At which order in the interaction does each density-matrix bound fail? AlS₂⁻ with Al–S at 2.5 Å, (8e, 8o)

The model geometry is linear, with these bond lengths in Å: each Al–S 2.05. From there Al–S1 and Al–S2 are set to 2.5 Å, the pieces moving rigidly. H is the Coulomb Hamiltonian of 8 electrons in the 8 active orbitals of a ¹Ag CASSCF/cc-pVDZ solution, with 19 inner orbitals (6 ag, 2 b₂g, 2 b₃g, 5 b₁u, 2 b₂u, 2 b₃u) kept full. The orbitals listed are the canonical Hartree–Fock orbitals of this H. This finite model is defined by its integrals in double precision, and its lower bounds say nothing about the continuum.

Orbitals (D2h labels; main atomic weights):
1 (ag): σ(Al–S); Al 3s 54%, S 3p 43%
2 (b₁u): σ(Al–S); S 3p 71%, Al 3p 26%
3 (b₂u), 4 (b₃u): π(Al–S); S 3p 86%, Al 3p 14%
5 (ag): σ*(Al–S); S 3p 57%, Al 3s 40%
6 (b₂u), 7 (b₃u): π*(Al–S); Al 3p 83%, S 3p 14%
8 (b₁u): σ*(Al–S); Al 3p 50%, S 3p 27%, non-valence 15%

The determinant Φ with occupations |22220000⟩ lies at −1037.0434 hartree. E is H's lowest singlet eigenvalue, in millihartree (mEh) from there, and −E will be called the correlation energy. Now let F be Φ's Fock operator and H(λ) = F + λ(H − F), with integrals again in double precision. E(λ) is its lowest singlet eigenvalue minus ⟨Φ|H(λ)|Φ⟩. How do the lower bounds on E(λ)/λ² depend on λ?

Energy bounds are rounded outwards (lower ones down, upper ones up). The gaps and percentages that follow come from the printed numbers.

⟨H⟩ is linear in the one- and two-electron density matrices (the moments), so its minimum under conditions that every state obeys is a lower bound, here certified in interval arithmetic. The minimizing moments are called the optimum. With annihilators a, occupations n = a†a and their total N, ⟨B†B⟩ ≥ 0 for any linear combination B of monomials aa (D), a†a† (Q) or a†a (G). For aaa (T1) or a†aa (T2), the three-electron terms cancel in ⟨B†B + BB†⟩ ≥ 0. The moments are spin-invariant, and obey the sum rules ⟨X(N − 8)⟩ = ⟨XS_z⟩ = 0 for X = 1 or a†a.

The orbital energies are −285, −179, −167, −167, 216, 264, 264, 529 mEh. As λ → 0, E/λ² tends to the MP2 energy. In it, moving electrons i,j → a,b gives −c(x² + y² − xy)/Δ, with the repulsion integrals x = (i,a|j,b) and y = (i,b|j,a), the rise Δ in orbital energies, and c = 1, 2 or 4 orderings of the indices. The largest terms are:
1,2 → 5,8: (1,5|2,8) = −53 and (1,8|2,5) = −26, so −4×(53² + 26² − 53×26)/1209 = −7.0
2,2 → 5,5: (2,5|2,5) = 73, so −73²/790 = −6.7
1,3 → 5,6: (1,5|3,6) = −36 and (1,6|3,5) = −8, so −4×(36² + 8² − 36×8)/932 = −4.6
1,4 → 5,7: (1,5|4,7) = −36 and (1,7|4,5) = −8, so −4×(36² + 8² − 36×8)/932 = −4.6
1,1 → 5,5: (1,5|1,5) = 60, so −60²/1002 = −3.6
2,3 → 6,8: (2,6|3,8) = 3 and (2,8|3,6) = 33, so −4×(3² + 33² − 3×33)/1139 = −3.5
2,4 → 7,8: (2,7|4,8) = 3 and (2,8|4,7) = 33, so −4×(3² + 33² − 3×33)/1139 = −3.5
From unrounded integrals, all terms add up to −45.32 (uncertified).

Bounds on E/λ², from above by the numerically exact full-CI state Ψ, with each gap as a share of that correlation energy. Pauli caps each spin orbital at one electron, and – was not solved. At λ = 2, the lowest state is no longer one that resembles Φ.
λ | weight of Φ | upper | D+Pauli | DQ | DG | DQG | DQG+T1 | DQG+T1+T2
1/32 | 0.99996 | −45.612 | −27003 (59102%) | −255 (459%) | −53.71 (18%) | −51.12 (12%) | −46.951 (2.9%) | –
1/16 | 0.99982 | −45.913 | −14077 (30560%) | −256 (458%) | −54.09 (18%) | −51.49 (12%) | −47.263 (2.9%) | –
1/8 | 0.9993 | −46.5524 | −7598 (16221%) | −258 (454%) | −54.89 (18%) | −52.28 (12%) | −47.934 (3.0%) | −46.5534 (0.0021%)
1/4 | 0.9968 | −47.9883 | −4327 (8917%) | −265 (452%) | −56.70 (18%) | −54.07 (13%) | −49.475 (3.1%) | −47.9944 (0.013%)
1/2 | 0.9849 | −51.5912 | −2641 (5019%) | −289 (460%) | −61.33 (19%) | −58.61 (14%) | −53.537 (3.8%) | −51.6362 (0.087%)
1 | 0.902 | −63.314 | −1965 (3004%) | −579 (814%) | −76.95 (22%) | −73.68 (16%) | −68.05 (7.5%) | −63.792 (0.75%)
2 | 0.000 | −137.89 | −1260 (814%) | −808 (486%) | −164.7 (19%) | −153.55 (11%) | −146.61 (6.3%) | −140.93 (2.2%)
−1/2 | 0.9898 | −42.2745 | −2596 (6041%) | −263 (522%) | −49.78 (18%) | −47.36 (12%) | −43.767 (3.5%) | −42.2971 (0.053%)
−1 | 0.948 | −43.189 | −1581 (3561%) | −325 (653%) | −52.47 (21%) | −49.57 (15%) | −46.01 (6.5%) | −43.431 (0.56%)
seconds at λ = 1 | – | – | 0.1 | 0.1 | 0.2 | 0.2 | 0.5 | 1.7

If a gap in E goes as λᵖ, then doubling λ multiplies the gap in E/λ² by 2ᵖ⁻².
conditions | λ | p
D+Pauli | 1/32 to 1/16 | 2 + log₂(14031.087/26957.388) = 1.1
DQ | 1/32 to 1/16 | 2 + log₂(210.087/209.388) = 2.0
DG | 1/32 to 1/16 | 2 + log₂(8.177/8.098) = 2.0
DQG | 1/32 to 1/16 | 2 + log₂(5.577/5.508) = 2.0
DQG+T1 | 1/32 to 1/16 | 2 + log₂(1.350/1.339) = 2.0
DQG+T1+T2 | 1/4 to 1/2 | 2 + log₂(0.0450/0.0061) = 4.9
To judge by these couplings: D+Pauli fails already at first order; DQ, DG, DQG and DQG+T1 get the second-order (MP2) term wrong; DQG+T1+T2 has an error that falls much faster than λ².

An eigenvalue is the least value of a condition's mean square over B with coefficients of norm 1. These are uncertified, like the moments below (– if above −10⁻⁵).
λ | 1/8 | 1/4 | 1/2 | 1 | 2 | −1/2 | −1
G at the DQ optimum | −0.042 | −0.16 | −0.57 | −3.0 | −3.0 | −0.46 | −1.5
T1 at the DQG optimum | −0.00009 | −0.00037 | −0.0016 | −0.0089 | −0.10 | −0.0012 | −0.0057
T2 at the DQG optimum | −0.00013 | −0.00059 | −0.0029 | −0.016 | −0.19 | −0.0017 | −0.0070

At λ = 1/4, the DQ optimum violates G, for example on orbitals 5, 8 [σ*(Al–S)]. Take B₁ = a†₈↑a₅↓ and B₂ = a†₅↑a₈↓.
rounded mean of | Ψ | DQ
B₁†B₁ = n₅↓(1−n₈↑) = n₅↓ − n₅↓n₈↑ | 0.001 | 0.000
B₂†B₂ = (1−n₅↑)n₈↓ = n₈↓ − n₅↑n₈↓ | 0.000 | 0.000
B₁†B₂ = a†₅↓a₈↑a†₅↑a₈↓ = −a†₅↑a†₅↓a₈↓a₈↑ | 0.000 | −0.005
In the last column B₁ has a mean square of about zero, which by Cauchy–Schwarz leaves no room for such a cross term. For B = B₁ + B₂, ⟨B†B⟩ = 0.000 + 0.000 − 2×0.005 = −0.010, against 0.001 in Ψ.

At λ = 1/4, the DQG optimum violates T1, for example on orbitals 2 [σ(Al–S)] and 5, 8 [σ*(Al–S)]. For B = a₈↑a₅↑a₂↑ (braces are anticommutators), {B†, B} = n₂↑n₅↑n₈↑ + (1−n₂↑)(1−n₅↑)(1−n₈↑) = 1 − n₂↑ − n₅↑ − n₈↑ + n₂↑n₅↑ + n₂↑n₈↑ + n₅↑n₈↑ has the mean 0.00001 in Ψ, but −0.00018 in that optimum.

At λ = 1/4, the DQG optimum violates T2, for example on orbitals 1 [σ(Al–S)], 3 [π(Al–S)], 5 [σ*(Al–S)] and 6 [π*(Al–S)]. Take B₁ = a†₅↓a₆↓a₁↑ and B₂ = a†₁↓a₃↓a₁↑.
rounded mean of | Ψ | DQG
{B₁†, B₁} = n₁↑(1−n₅↓)n₆↓ + (1−n₁↑)n₅↓(1−n₆↓) = n₅↓ − n₁↑n₅↓ + n₁↑n₆↓ − n₅↓n₆↓ | 0.00060 | 0.00042
{B₂†, B₂} = n₁↑(1−n₁↓)n₃↓ + (1−n₁↑)n₁↓(1−n₃↓) | 0.00061 | 0.00028
{B₁†, B₂} = [n₁↑ + (1−n₁↑)]a†₁↓a†₆↓a₅↓a₃↓ = a†₁↓a†₆↓a₅↓a₃↓ | 0.00050 | 0.00053
In the last column the cross term's size exceeds the Cauchy–Schwarz limit √(0.00042×0.00028) = 0.00034. For B = B₁ − B₂, ⟨B†B + BB†⟩ = 0.00042 + 0.00028 − 2×0.00053 = −0.00036, against 0.00021 in Ψ.

At λ = 2, the DQ optimum violates G, for example on orbitals 3, 4 [π(Al–S)] and 6, 7 [π*(Al–S)]. Take B₁ = a†₃↑a₄↑ and B₂ = a†₆↓a₇↓.
rounded mean of | Ψ | DQ
B₁†B₁ = (1−n₃↑)n₄↑ = n₄↑ − n₃↑n₄↑ | 0.402 | −0.197
B₂†B₂ = (1−n₆↓)n₇↓ = n₇↓ − n₆↓n₇↓ | 0.282 | −0.197
B₁†B₂ = a†₄↑a₃↑a†₆↓a₇↓ = a†₄↑a†₆↓a₇↓a₃↑ | −0.049 | −1.525
The last column's −0.197 for B₁ is already impossible, and the cross term makes it worse. For B = B₁ + B₂, ⟨B†B⟩ = −0.197 − 0.197 − 2×1.525 = −3.444, against 0.586 in Ψ.

At λ = −1, the DG optimum violates Q, for example on orbitals 2 [σ(Al–S)] and 5 [σ*(Al–S)]. Take B₁ = a†₅↑a†₅↓ and B₂ = a†₂↑a†₂↓.
rounded mean of | Ψ | DG
B₁†B₁ = (1−n₅↑)(1−n₅↓) = 1 − n₅↑ − n₅↓ + n₅↑n₅↓ | 0.9778 | 0.9758
B₂†B₂ = (1−n₂↑)(1−n₂↓) = 1 − n₂↑ − n₂↓ + n₂↑n₂↓ | 0.0058 | 0.0033
B₁†B₂ = a₅↓a₅↑a†₂↑a†₂↓ = a†₂↑a†₂↓a₅↓a₅↑ | 0.0597 | 0.0773
In the last column the cross term's size exceeds the Cauchy–Schwarz limit √(0.9758×0.0033) = 0.0567. For B = B₁ − 9B₂, ⟨B†B⟩ = 0.9758 + 81×0.0033 − 18×0.0773 = −0.1483, against 0.3730 in Ψ.

The DQ gap is 38 times the DG gap with repulsion (λ = 1), and 30 times it with attraction (λ = −1).